7 repelling beads joined by 10 springs

Classical beads a to g move in three dimensions. Each of the springs ab, ac, af, bc, be, bf, cd, ce, ef, eg has the energy r²/2, and each of the 21 pairs of beads adds 1/r, r being their distance. Springs can cross. Enclose the lowest energy E₀.

Bounds are rounded outwards (lower ones down, upper ones up), the best c down, and energies in other dimensions up. Gaps come from the printed bounds.

For any w > 0, 1/r ≥ m(w) − wr²/2 with m = (3/2)w^(1/3), and equality at w = 1/r³. Giving each pair a weight w leaves Σ m(w) plus a quadratic form in the positions, with the matrix Ω = L − L(w), where L is the springs' graph Laplacian and L(w) that of the weights. So Ω ⪰ 0 proves E₀ ≥ Σ m(w).

Equal weights. The degrees are 3, 4, 4, 1, 4, 3, 1, and det(λ − L) = λ(λ³ − 10λ² + 27λ − 15)(λ³ − 10λ² + 29λ − 21). Its lowest nonzero root, 0.7466, must cover the eigenvalue 7w of L(w), so w = 0.1066 (rounded down) and E₀ ≥ 14.93.

Paths. There are 10, 8, 3 pairs at graph distances D = 1, 2, 3. Try w = c/D³. By Cauchy–Schwarz a pair's r² is at most D times the sum of r² along a shortest path, so it loads each spring there by c/D², shared equally among such paths. The loads, divided by c, are
cd eg: 1 + 3/4 + 2/9 = 1.9722
ce: 1 + (8/3)/4 + (5/3)/9 = 1.8519
ac ef: 1 + (5/3)/4 + (2/3)/9 = 1.4907
bc be: 1 + (4/3)/4 + (1/3)/9 = 1.3704
af: 1 + (2/3)/4 + (2/3)/9 = 1.2407
ab bf: 1 + (1/3)/4 + (1/3)/9 = 1.1204
Loads up to 1 keep Ω ⪰ 0, so c ≈ 0.5070. The unrounded c gives m ≈ 1.1961, 0.5981, 0.3987 and E₀ ≥ 17.94. Testing Ω directly allows c = 0.5874, for 18.84.

Free weights. E is convex in the Gram matrix of the beads, so its minimum in 6 dimensions is easy to find, and its unrounded distances give the best w, here rounded down.
pairs | D | r | w | m
ab bf | 1 | 0.988 | 1.03 | 1.5149
ac ef | 1 | 1.198 | 0.581 | 1.2517
af | 1 | 1.111 | 0.729 | 1.3500
bc be | 1 | 1.054 | 0.853 | 1.4226
cd eg | 1 | 1.293 | 0.462 | 1.1596
ce | 1 | 1.354 | 0.402 | 1.1070
ad fg | 2 | 2.261 | 0.0865 | 0.6634
ae cf | 2 | 1.714 | 0.198 | 0.8743
bd bg | 2 | 2.294 | 0.0828 | 0.6538
cg de | 2 | 2.520 | 0.0625 | 0.5953
ag df | 3 | 2.991 | 0.0373 | 0.5012
dg | 3 | 3.454 | 0.0242 | 0.4339
Ω has the diagonal 0.338, 0.068, 1.442, 0.245, 1.442, 0.338, 0.245, and exact elimination finds only the positive pivots 0.338, 0.07, 0.739, 0.01, 0.05, 0.001. So E₀ ≥ 20.164. Weights of 14 digits (<0.01 s) give 20.179364, and with the best of 150 descents in 3D,
20.179364 ≤ E₀ ≤ 20.179365.

Relative to the upper bound, the gap is 26% with equal weights, 11% with paths, 6.6% with the best c and under 0.0001% with free weights. The relaxed optimum spans 3 dimensions (numerically), with Σx² = 7.50, 4.02, 0.280 along its principal axes. The best energies found in 1D (22.9037) and in 2D (20.2798) obey the same bound.